Extended Bose–Hubbard model on the ruby lattice at fixed chemical potential: moment bootstrap

Each site of the infinite ruby lattice (the 3.4.6.4 tiling) holds any number of bosons, n = b†b. A site has 2 hexagon bonds and 2 triangle bonds.
H = −Σ_hexagon (b_i†b_j + h.c.) − ½ Σ_triangle (b_i†b_j + h.c.) + 2 Σ_hexagon n_i n_j + Σ_triangle n_i n_j + 4 Σ n_i(n_i − 1) − 4 Σ n_i.
Bound e, the lowest energy per site over all particle numbers.

Bounds and proved ranges are rounded outwards (lower ends down, upper ends up). Gaps come from the rounded bounds.

For a first lower bound, dropping (b_i − b_j)†(b_i − b_j) ≥ 0 and n_i n_j ≥ 0 from every bond leaves 4n(n − 1) − 7n on each site. For n = 0, 1, 2, … this convex function starts 0, −7, −6, 3, so e ≥ −7.

Trial states give the upper bounds −2.446 from a mean-field product with ⟨n⟩ = 0.67 and |⟨b⟩| = 0.72; −2.596 from a product of clusters of 4 sites.

The bootstrap works with the moments of a large periodic lattice's ground state, which stays a ground state when averaged over the space group, complex conjugation and the global phase. Let 1 be a neighbour of site 0 across a hexagon bond and 2 be a neighbour across a triangle bond, and average over the choices. Then
e = −4⟨n⟩ + 4⟨b†²b²⟩ − 2⟨b₀†b₁⟩ − ⟨b₀†b₂⟩ + 2⟨n₀n₁⟩ + ⟨n₀n₂⟩.
Minimizing this under constraints that the ground state obeys gives a lower bound. For any operators O, the matrix ⟨O†O′⟩ is positive (positivity), and ⟨[H, O]⟩ = 0 (stationarity). As no O can lower the energy, the matrix G(O, O′) = ½⟨O†[H, O′] + O′†[H, O]⟩ is positive too (stability). For example,
G(b, b) = 4⟨n⟩ − 8⟨b†²b²⟩ + 2⟨b₀†b₁⟩ + ⟨b₀†b₂⟩ − 4⟨n₀n₁⟩ − 2⟨n₀n₂⟩
G(b†, b†) = −4 + 18⟨n⟩ + 8⟨b†²b²⟩ − 2⟨b₀†b₁⟩ − ⟨b₀†b₂⟩ + 4⟨n₀n₁⟩ + 2⟨n₀n₂⟩
G(n, n) = 2⟨b₀†b₁⟩ + ⟨b₀†b₂⟩
G(b², b²) = −16⟨b†³b³⟩ + 4⟨b₀†²b₀b₁⟩ + 2⟨b₀†²b₀b₂⟩ − 8⟨b₀†²b₁†b₀²b₁⟩ − 4⟨b₀†²b₂†b₀²b₂⟩
G(b†b², b†b²) = −4⟨b†²b²⟩ − 20⟨b†³b³⟩ − 8⟨b†⁴b⁴⟩ + 4⟨b₀†²b₀b₁⟩ + 2⟨b₀†²b₀b₂⟩ − 4⟨b₀†²b₁†b₀²b₁⟩ − 2⟨b₀†²b₂†b₀²b₂⟩ + 2⟨b₀†³b₀²b₁⟩ + ⟨b₀†³b₀²b₂⟩ − 4⟨b₀†³b₁†b₀³b₁⟩ − 2⟨b₀†³b₂†b₀³b₂⟩
G(b†², b†²) = 120⟨n⟩ + 96⟨b†²b²⟩ + 16⟨b†³b³⟩ − 8⟨b₀†b₁⟩ − 4⟨b₀†b₂⟩ + 32⟨n₀n₁⟩ + 16⟨n₀n₂⟩ − 4⟨b₀†²b₀b₁⟩ − 2⟨b₀†²b₀b₂⟩ + 8⟨b₀†²b₁†b₀²b₁⟩ + 4⟨b₀†²b₂†b₀²b₂⟩
G(b, b†b²) = −4⟨b†²b²⟩ − 8⟨b†³b³⟩ + 2⟨b₀†²b₀b₁⟩ + ⟨b₀†²b₀b₂⟩ − 4⟨b₀†²b₁†b₀²b₁⟩ − 2⟨b₀†²b₂†b₀²b₂⟩

The first rung is positivity for the operators 1, b₀², b₀³, and b, b† and n on site 0 and its 4 neighbours. Later rungs add stationarity and stability, which grow with the moments in use, and these groups of operators with their adjoints (not counting any that the first rung has):
hops (8 operators): b_i†b_j, n_j on bonds at site 0
far (40 operators): b within three steps
two-step (28 operators): b_i†b_k for two-step paths that contain site 0, other than the hops
cubics (42 operators): b_i, n_i b_i, n_i b_j, b_i†b_j² on the hops' bonds
pairs (17 operators): b_i², b_i b_j there
quartics (25 operators): b_i†²b_i², b_i†²b_i b_j, n_i n_j there
integers: ⟨O†(n₀ − m)(n₀ − m − 1)O′⟩ is positive, for m = 0…3 and O of degree 2 or less
Each dual certificate is checked in interval arithmetic. Its residual is controlled by a priori bounds ⟨b†ᵏbᵏ⟩ ≤ 1.9, 1.7, 0.91, 0.73, … for k = 1, 2, …, which follow from G(bᵏ, bᵏ) ≥ 0.

Each row keeps the earlier constraints. Where there was a choice, the first column shows the gap that each candidate would leave, and the best was taken. Gaps to −2.596 are relative to the size of the best trial state's hopping energy, which is 1.57.
gap if added | added | moments | largest matrix | e ≥ | gap | seconds (other candidates excluded)
– | first rung | 13 | 6 | −4.103 | 96% | 0.03
– | stationarity and stability | 44 | 6 | −4.103 | 96% | 0.03
hops 37%, far 96%, two-step 59%, cubics 35%, pairs 96%, quartics 96%, integers 96% | cubics | 130 | 26 | −3.143 | 35% | 0.07
hops 28%, far 32%, two-step 34%, pairs 31%, quartics 31%, integers 35% | hops | 222 | 26 | −3.029 | 28% | 0.1
far 26%, two-step 25%, pairs 26%, quartics 24%, integers 26% | quartics | 1153 | 39 | −2.968 | 24% | 2
far 20%, two-step 19%, pairs 23%, integers 23% | two-step | 1263 | 67 | −2.889 | 19% | 3
far 17%, pairs 18%, integers 18% | far | 2681 | 67 | −2.865 | 17% | 19
pairs 16%, integers 16% | integers | 2702 | 67 | −2.852 | 16% | 21
– | pairs | 2703 | 67 | −2.847 | 16% | 25
The last rung has 194 stationarity equations. Its gap is 24% without stability, 22% without hops, 20% without quartics, 19% without cubics, 18% without two-step, 18% without far and still 16% without any one of integers, stationarity or pairs.

Some optimal moments of the first and last rungs follow. They are uncertified, and quantities at an optimum use their unrounded values. Extremizing a moment on the last rung, with the energy held below the best trial state's, proves a range for it. A dash marks a first-rung moment that isn't in e, or a range that wasn't calculated.
moment | first rung | last rung | proved range
⟨n⟩ | 0.86 | 0.69 | 0.54 to 0.82
⟨b†²b²⟩ | 0.00 | 0.11 | 0.02 to 0.21
⟨b₀†b₁⟩ | 0.86 | 0.57 | 0.30 to 0.67
⟨b₀†b₂⟩ | 0.864 | 0.507 | –
⟨n₀n₁⟩ | 0.628 | 0.353 | –
⟨b†³b³⟩ | – | 0.008 | –
At the last optimum, G(b, b†b²)² ≤ G(b, b) G(b†b², b†b²) reads 0.188² ≤ 1.27 × 0.297. The density is strictly between 0 and 1, which excludes a Mott insulator of integer filling. In all, −2.847 ≤ e ≤ −2.596. Fitted to the last rung's moments, the operator A ≈ b₀ + 0.75n₀b₀ − 0.52 Σ_hexagon b_j − 0.41 Σ_triangle b_j + 0.24n₀ Σ_hexagon b_j + 0.078n₀ Σ_triangle b_j + 0.57 Σ_hexagon n_j b_j − 0.22 Σ_triangle n_j b_j has ⟨A†A⟩ = 0.016 before rounding, against 0.69 for its first term alone, so its square is a nearly tight constraint.

With stationarity, stability, cubics, hops and quartics added, at other chemical potentials:
coefficient of Σ n | e ≥ | trial state's e | ⟨n⟩
0 | −0.78 | −0.54 | 0.21 to 0.53
−2 | −1.71 | −1.40 | 0.37 to 0.70
−6 | −4.54 | −4.11 | 0.65 to 1.01
−8 | −6.38 | −5.93 | 0.80 to 1.15